Three strictly correlated dipoles in a row of two Gaussian dots

On a continuous line, the density ρ is a sum of normalized peaks, with weights 1.1 for exp(−x²) and 1.9 for exp(−0.25(x − 4)²). Pairs at distance d repel with w = 1/d³. V is the least mean repulsion of any plan, a joint distribution of the three positions with density ρ.

Bounds on the repulsion are rounded outwards (lower ones down, upper ones up), but the terms of a sum to the nearest. Gaps come from the printed numbers.

Let N(x) be the mean number to the left of x. For falling, convex w, Seidl's plan is optimal (Colombo, De Pascale and Di Marino): draw t uniformly from (0, 1), and put the dipoles where N(x) = t, t + 1 and t + 2. It keeps the count in every interval as steady as whole numbers allow. Here the dipoles' territories meet at x = 0.85 and 3.91.

To bound its energy, cut t into K equal slices. Since w is convex, a pair's mean repulsion in a slice is at least w at its mean distance (Jensen), and at most the chord of w there, drawn across all distances that the positions' ranges allow (w at the least, if they are unbounded). For K = 5, with the chords from unrounded positions:
t | ranges of the positions | mean positions | repulsion ≥ | ≤
0 to 0.2 | −∞ to −0.64, 0.85 to 1.76, 3.91 to 4.28 | −1.03, 1.25, 4.09 | 0.0844 + 0.0075 + 0.0437 ≥ 0.135 | 0.367
0.2 to 0.4 | −0.64 to −0.25, 1.76 to 2.58, 4.28 to 4.68 | −0.436, 2.212, 4.477 | 0.0539 + 0.0084 + 0.0861 ≥ 0.148 | 0.211
0.4 to 0.6 | −0.25 to 0.07, 2.58 to 3.10, 4.68 to 5.14 | −0.09, 2.86, 4.90 | 0.0390 + 0.0080 + 0.1178 ≥ 0.164 | 0.216
0.6 to 0.8 | 0.07 to 0.41, 3.10 to 3.52, 5.14 to 5.77 | 0.24, 3.32, 5.43 | 0.0342 + 0.0072 + 0.1065 ≥ 0.147 | 0.196
0.8 to 1 | 0.41 to 0.85, 3.52 to 3.91, 5.77 to ∞ | 0.61, 3.72, 6.45 | 0.0332 + 0.0050 + 0.0491 ≥ 0.087 | 0.201

Averaging over the slices, with the last upper bound standing for V in gap/V:
K | V ≥ | V ≤ | gap/V | time
1 | 0.124 | no bound | – | <0.01 s
2 | 0.127 | 1.401 | 915% | 0.01 s
5 | 0.1362 | 0.2382 | 73% | 0.02 s
20 | 0.1388 | 0.1455 | 4.8% | 0.06 s
100 | 0.13921 | 0.13960 | 0.28% | 0.3 s
500 | 0.1392386 | 0.1392683 | 0.021% | 1 s

The dual certificate is the Kantorovich potential u, whose slope at x is the leftward force from the other dipoles when one is at x. With u(−∞) = 0, uncertified and from unrounded positions:
x | ρ | N(x) | the others | u′ | u
−1.5 | 0.066 | 0.019 | 0.9, 3.9 | 0.092 | 0.081
−1 | 0.23 | 0.087 | 1.2, 4.1 | 0.142 | 0.142
−0.5 | 0.49 | 0.265 | 2.1, 4.4 | 0.072 | 0.199
0 | 0.63 | 0.554 | 3.0, 5.0 | 0.042 | 0.225
0.5 | 0.51 | 0.849 | 3.6, 6.0 | 0.035 | 0.244
1 | 0.28 | 1.046 | −1.2, 4.0 | −0.085 | 0.248
1.5 | 0.18 | 1.155 | −0.8, 4.2 | −0.057 | 0.206
2 | 0.21 | 1.247 | −0.5, 4.4 | 0.023 | 0.198
2.5 | 0.31 | 1.374 | −0.3, 4.6 | 0.098 | 0.228
3 | 0.42 | 1.556 | 0.0, 5.0 | 0.141 | 0.290
3.5 | 0.50 | 1.787 | 0.4, 5.7 | 0.091 | 0.353
4 | 0.54 | 2.050 | −1.2, 1.0 | −0.042 | 0.365
4.5 | 0.50 | 2.313 | −0.4, 2.3 | −0.129 | 0.327
5 | 0.42 | 2.544 | 0.0, 3.0 | −0.183 | 0.244
5.5 | 0.31 | 2.726 | 0.3, 3.4 | −0.151 | 0.159
6 | 0.20 | 2.851 | 0.5, 3.6 | −0.097 | 0.097
6.5 | 0.11 | 2.927 | 0.7, 3.8 | −0.057 | 0.059
7 | 0.056 | 2.968 | 0.8, 3.8 | −0.032 | 0.037
7.5 | 0.025 | 2.987 | 0.8, 3.9 | −0.019 | 0.025

Moving the peaks, with their shapes fixed (K = 200):
centres | V ≥ | V ≤
0, 2 | 0.54370 | 0.54399
0, 3 | 0.23669 | 0.23686
0, 6 | 0.09582 | 0.09595
0, 8 | 0.08803 | 0.08818